Temple and Schur bounds for Fe₄ as a sulfide-bridged cubane

Sites 1, 3 are Fe²⁺ (s = 2); sites 2, 4 are Fe³⁺ (s = 5/2). H = Σ J Sᵢ·Sⱼ over 6 bonds (model values, cm⁻¹):
J = 250 on 2–4
J = 230 on 2–3
J = 200 on 1–2, 1–4, 3–4
J = 100 on 1–3
Bound E(S), the lowest energy of total spin S, and find the ground state's spin.

Bounds are rounded outwards (lower ones down, upper ones up), and the squared elements w and the terms of Schur's sum are rounded up. Errors and differences come from the printed numbers.

With S(…) summing spins, H is H₀ = 100 S₁·S₃ + 250 S₂·S₄ + 200 S(1,3)·S(2,4) plus V = 30 S₂·S₃. If S(1,3) and S(2,4) have spins a and b, H₀ has Kambe's levels ε = −50 a(a+1) + 25 b(b+1) + 100 S(S+1) − 2787.5. Also 30 S₂·S₃ ≥ −30×2×(5/2 + 1) = −210.

By Weyl, a sector's nth level is at least its nth ε − 210; ρ is this bound for n = 2. Its first Kambe state has ⟨H⟩ = η ≥ E, where each bond of V adds J × projection factors × the dot product of the groups it joins. V's squared elements w to other states follow from 6j symbols, and only nonzero ones are listed. Temple gives E ≥ η − Σw/(ρ − η) if η < ρ. The Schur complement gives E ≥ L if L < ρ and Σ w/(ε − 210 − L) ≤ η − L.

S = 0, 5 multiplets: (a, b) = (4, 4) at ε = −3287.5, (3, 3) at −3087.5, (2, 2) at −2937.5, (1, 1) at −2837.5, …
  η = −3287.5 + 30×(1/2)×(1/2)×(−20) = −3437.5, and ρ = −3297.5.
  To (3, 3) at −3087.5: w = 30²×20/7 < 2572
  Temple: E ≥ −3437.5 − 2572/140 ≥ −3455.9.
  Schur: L = −3454 works, as 2572/156.5 ≤ 16.44 ≤ 16.5.

S = 1, 13 multiplets: (a, b) = (4, 3) at ε = −3287.5, (4, 4) at −3087.5, (3, 2) at −3037.5, (3, 3) at −2887.5, …
  η = −3287.5 + 30×(1/2)×(1/2)×(−15) = −3400, and ρ = −3297.5.
  To (4, 4) at −3087.5: w = 30²×25/36 = 625
  To (3, 2) at −3037.5: w = 30²×729/196 < 3348
  To (3, 3) at −2887.5: w = 30²×27/112 < 217
  To (3, 4) at −2687.5: w = 30²×5/1764 < 2.552
  Temple: E ≥ −3400 − 4192.552/102.5 ≥ −3441.0.
  Schur: L = −3424.6 works, as 625/127.1 + 3348/177.1 + 217/327.1 + 2.552/527.1 ≤ 4.92 + 18.91 + 0.67 + 0.01 = 24.51 ≤ 24.6.

Diagonalization certifies −3447.5417 ≤ E(0) ≤ −3447.5416. Errors from that upper end, relative to η − E ≈ −3437.5 + 3447.5416 = 10.0416, with Schur and Ritz keeping the lowest Kambe states exactly:
  Weyl: ≥ −3497.5 (498%)
  Temple: ≥ −3455.9 (83%)
  1 state: ≥ −3454 (64%), ≤ −3437.5 (100%)
  2 states: ≥ −3447.81 (2.7%), ≤ −3447.04 (5.0%)
  3 states: ≥ −3447.5508 (0.092%), ≤ −3447.521 (0.21%)
  4 states: ≥ −3447.5422 (<0.01%), ≤ −3447.5408 (<0.01%)
Second-order perturbation theory, −3437.5 − 2572/200 ≈ −3450.4, is too low by 28% of η − E.

For other spins Weyl gives E(2) ≥ −3247.5 from (4, 2), E(3) ≥ −2747.5 from (4, 1), E(4) ≥ −1997.5 from (4, 0), and no less for the rest. So S = 0 is lowest, by between −3424.6 + 3447.5416 = 22.9416 and −3400 + 3447.5417 = 47.5417 cm⁻¹.